Anticommutation bounds for the Kitaev–Γ model on a tetrahedron with a site inserted in each edge

With Pauli matrices X, Y, Z on 10 sites, H is the sum of
3XᵢXⱼ − YᵢZⱼ − ZᵢYⱼ on i–j = 1–5, 2–9, 3–8, 4–7
3YᵢYⱼ − XᵢZⱼ − ZᵢXⱼ on i–j = 1–6, 2–8, 3–10, 4–9
3ZᵢZⱼ − XᵢYⱼ − YᵢXⱼ on i–j = 1–7, 2–5, 3–6, 4–10
Bound its lowest eigenvalue E₀.

Bounds, including those on the stars' eigenvalues, are rounded outwards (lower ones down, upper ones up). Percentages come from the printed bounds.

The 36 terms alone give E₀ ≥ −12×3 − 24×1 = −60. If strings P anticommute in pairs, (Σ cP)² = Σ c². Split H into such groups, and add up their minima:
  3X₁X₅ + 3Y₁Y₆ + 3Z₁Z₇ ≥ −√27
  −Y₁Z₅ − Z₁X₆ − X₁Y₇ ≥ −√3
  −Z₁Y₅ − X₁Z₆ − Y₁X₇ ≥ −√3
  3X₂X₉ + 3Y₂Y₈ + 3Z₂Z₅ ≥ −√27
  −Y₂Z₉ − Z₂X₈ − X₂Y₅ ≥ −√3
  −Z₂Y₉ − X₂Z₈ − Y₂X₅ ≥ −√3
  3X₃X₈ + 3Y₃Y₁₀ + 3Z₃Z₆ ≥ −√27
  −Y₃Z₈ − Z₃X₁₀ − X₃Y₆ ≥ −√3
  −Z₃Y₈ − X₃Z₁₀ − Y₃X₆ ≥ −√3
  3X₄X₇ + 3Y₄Y₉ + 3Z₄Z₁₀ ≥ −√27
  −Y₄Z₇ − Z₄X₉ − X₄Y₁₀ ≥ −√3
  −Z₄Y₇ − X₄Z₉ − Y₄X₁₀ ≥ −√3
So E₀ ≥ −4×√27 − 8×√3 ≥ −34.642.

Or split H into stars, each with half of each of one site's bonds. Their lowest eigenvalues are at least −3.062 for {1,2,3,4} and −2.373 for {5…10}, so E₀ ≥ −26.486.

From above, take a stabilizer state with Z₂Y₉ = Y₄Z₇ = Z₁X₆ = Z₂X₈ = Y₄X₁₀ = +1 and X₃X₈ = Y₄Y₉ = Z₁Z₇ = Z₂Z₅ = −1. The other 27 terms average 0, as each anticommutes with one of these (X₁X₅ with Z₁X₆, Y₁Z₅ with Z₁X₆, Z₁Y₅ with Z₂Z₅, X₂X₉ with Z₂X₈, Y₂Z₉ with Z₂X₈, Y₃Z₈ with Z₂X₈, Z₃Y₈ with Z₂X₈, X₄X₇ with Y₄Y₉, …). So E₀ ≤ −4×3 − 5×1 = −17.

Diagonalization certifies −22.40124 ≤ E₀ ≤ −22.40123. Relative to that upper bound, the groups are 55% off, the stars 18% and the stabilizer state 24%. A moment bound minimizes ⟨H⟩ requiring only ⟨O†O⟩ ≥ 0, for O in the span of 1 and:
  the 30 single Paulis (405 moments after symmetry): E₀ ≥ −55.443, 147% off
  the 36 terms, knowing only which anticommute (Lovász): E₀ ≥ −34.642, 55% off
  the terms, with their true products (522 moments, 0.1 s): E₀ ≥ −25.053, 12% off
  + all strings on a site or bond (4293 moments, 23 s): E₀ ≥ −23.953, 6.9% off

Uncertified means of each type of term:
term | Lovász | last relaxation | a ground state
XX | −0.577 | −0.565 | −0.527
YZ | 0.577 | 0.152 | 0.145
ZY | 0.577 | 0.149 | 0.141
YY | −0.577 | −0.565 | −0.527
XZ | 0.577 | 0.149 | 0.141
ZX | 0.577 | 0.152 | 0.145
ZZ | −0.577 | −0.565 | −0.527
XY | 0.577 | 0.152 | 0.145
YX | 0.577 | 0.149 | 0.141